24 + 5 unequal charges on the sphere S³ with the logarithmic repulsion −ln r

29 classical particles lie on the unit sphere in ℝ⁴: 24 of kind A with charge q = 1 and 5 of kind B with charge q = 4. A pair at chord distance r has the energy qq′ times −ln r. Enclose the lowest total energy E₀.

Bounds are rounded outwards (lower ones down, upper ones up). Unless stated otherwise, gaps come from the printed bounds, and shares of the gap are rounded so that they add up.

With t = x·y = 1 − r²/2, two unit charges have f(t) = −½ ln(2 − 2t). The zonal polynomials of S³ are P₁ = t, P₂ = (4t² − 1)/3, P₃ = 2t³ − t, P₄ = (16t⁴ − 12t² + 1)/5, … By the addition theorem, Σ_ij z_i z_j P_k(t_ij) ≥ 0 for any weights z.

First take z = q. Then any h = Σ c_k P_k ≤ f with c₁, c₂, … ≥ 0 gives E₀ ≥ [1936c₀ − 104h(1)]/2, as Σq = 44 and Σq² = 104. That is the Delsarte–Yudin problem for M = 242/13 ≈ 18.615 equal particles. If their low multipoles vanished, a particle's partners would have Σ t^j = M⟨t^j⟩ − 1, with the uniform average ⟨t^j⟩, that is −1, 3.6538, −1, 1.3269, −1, … The best h of degree m touches f at the nodes t of their Gauss or Radau rule, with weights w, and proves 52 Σ w f. The table uses the unrounded t and w.
m | t (w) | f(t) | lower bound
1 | −0.057 (17.62) | −0.3742 | −342.8
2 | −1 (3.29), 0.160 (14.33) | −0.6931, −0.2596 | −311.9
3 | −0.565 (7.77), 0.345 (9.84) | −0.5706, −0.1351 | −299.81
4 | −1 (0.85), −0.431 (8.11), 0.387 (8.65) | −0.6931, −0.5256, −0.1018 | −298.33

A single h touches f at the same t for all pairs, whatever their charges. Instead give pairs of the kinds a and b their own h_ab = c_ab + Σ G_k[a, b] P_k ≤ f. If the matrices G_k are positive semidefinite, each multipole term T_k = ½ Σ_ij q_i q_j G_k[a_i, a_j] P_k(t_ij) is nonnegative, and E is a constant plus Σ_pairs qq′(f − h_ab) + Σ T_k. A certificate of degree 4, checked in interval arithmetic, is
h_AA = −0.26625 + 0.6223 P₁ + 0.2872 P₂ + 0.1454 P₃ + 0.0536 P₄
h_AB = −0.2733 + 0.5883 P₁ + 0.2352 P₂ + 0.0872 P₃ + 0.0184 P₄
h_BB = −0.2839 + 0.5562 P₁ + 0.1927 P₂ + 0.0523 P₃ + 0.0064 P₄
The G_k pass an exact positivity test, with determinants 2.6×10⁻⁵, 2.4×10⁻⁵, 5.8×10⁻⁷, 4.5×10⁻⁶. The constant is qq′c_ab for each pair, less ½q² Σ_k G_k[a, a] for each particle:
E₀ ≥ 276 × (−0.26625) + 480 × (−0.2733) + 160 × (−0.2839) − 12 × 1.1085 − 40 × 0.8076 = −295.699.

Semidefinite programs give the best certificates. The middle columns are the dual optimum's nearest shell with at least 0.05 partners, as t (partners), and are uncertified.
degree | A around A | A around B | B around B | lower bound | seconds
1 | 0.009 (23) | −0.065 (24) | −0.145 (4) | −342.2 | 0.05
2 | 0.261 (19.32) | 0.143 (18.38) | 0.011 (3.75) | −311.0 | 0.07
4 | 0.593 (9.36) | 0.316 (13.15) | 0.098 (2.93) | −295.65 | 0.1
5 | 0.633 (7.96) | 0.354 (11) | 0.096 (3.37) | −294.654 | 0.1
6 | 0.647 (7.73) | 0.383 (8.3) | 0.128 (3.81) | −294.245 | 0.2
10 | 0.652 (7.63) | 0.376 (8.09) | 0.142 (3.83) | −294.211 | 0.3
18 | 0.652 (7.58) | 0.377 (8.08) | 0.141 (3.83) | −294.207 | 0.6

The best of 800 numerical descents has its nearest pairs in these ranges (up to four in a row).
pairs | t (partners) | energy of all such pairs
A around A | 0.75 to 0.56 (6.5), 0.46 to 0.4 (1), 0.25 to −0.27 (10), −0.38 to −0.44 (0.67) | −63.329
A around B | 0.46 to 0.3 (9.2), −0.06 (0.8), −0.2 (1.6), −0.28 to −0.38 (5.8) | −176.922
B around B | 0.15 to 0.14 (3.2), −0.7 (0.8) | −53.732
So −294.207 ≤ E₀ ≤ −293.983. Relative to the correlation energy (the 64.98 saved over random positions), the gap is 6.7% with a single h of degree 4, and with matrices 74% at degree 1, 26% at 2, 2.6% at 4, 1.0% at 5, 0.40% at 6, 0.35% at 10 and 0.34% at 18.

From unrounded values, the last gap comes from T₆ (19%), f − h on AA pairs (18%), f − h on AB pairs (13%), T₇ (13%) and other terms, each no larger (37% in all). In the degree-18 certificate, the top eigenvectors of G₁, G₂, …, times the charges, weight a B 3.72, 3.06, 2.03, 0.79, −0.48, −1.49 times as much as an A, against the charge ratio 4.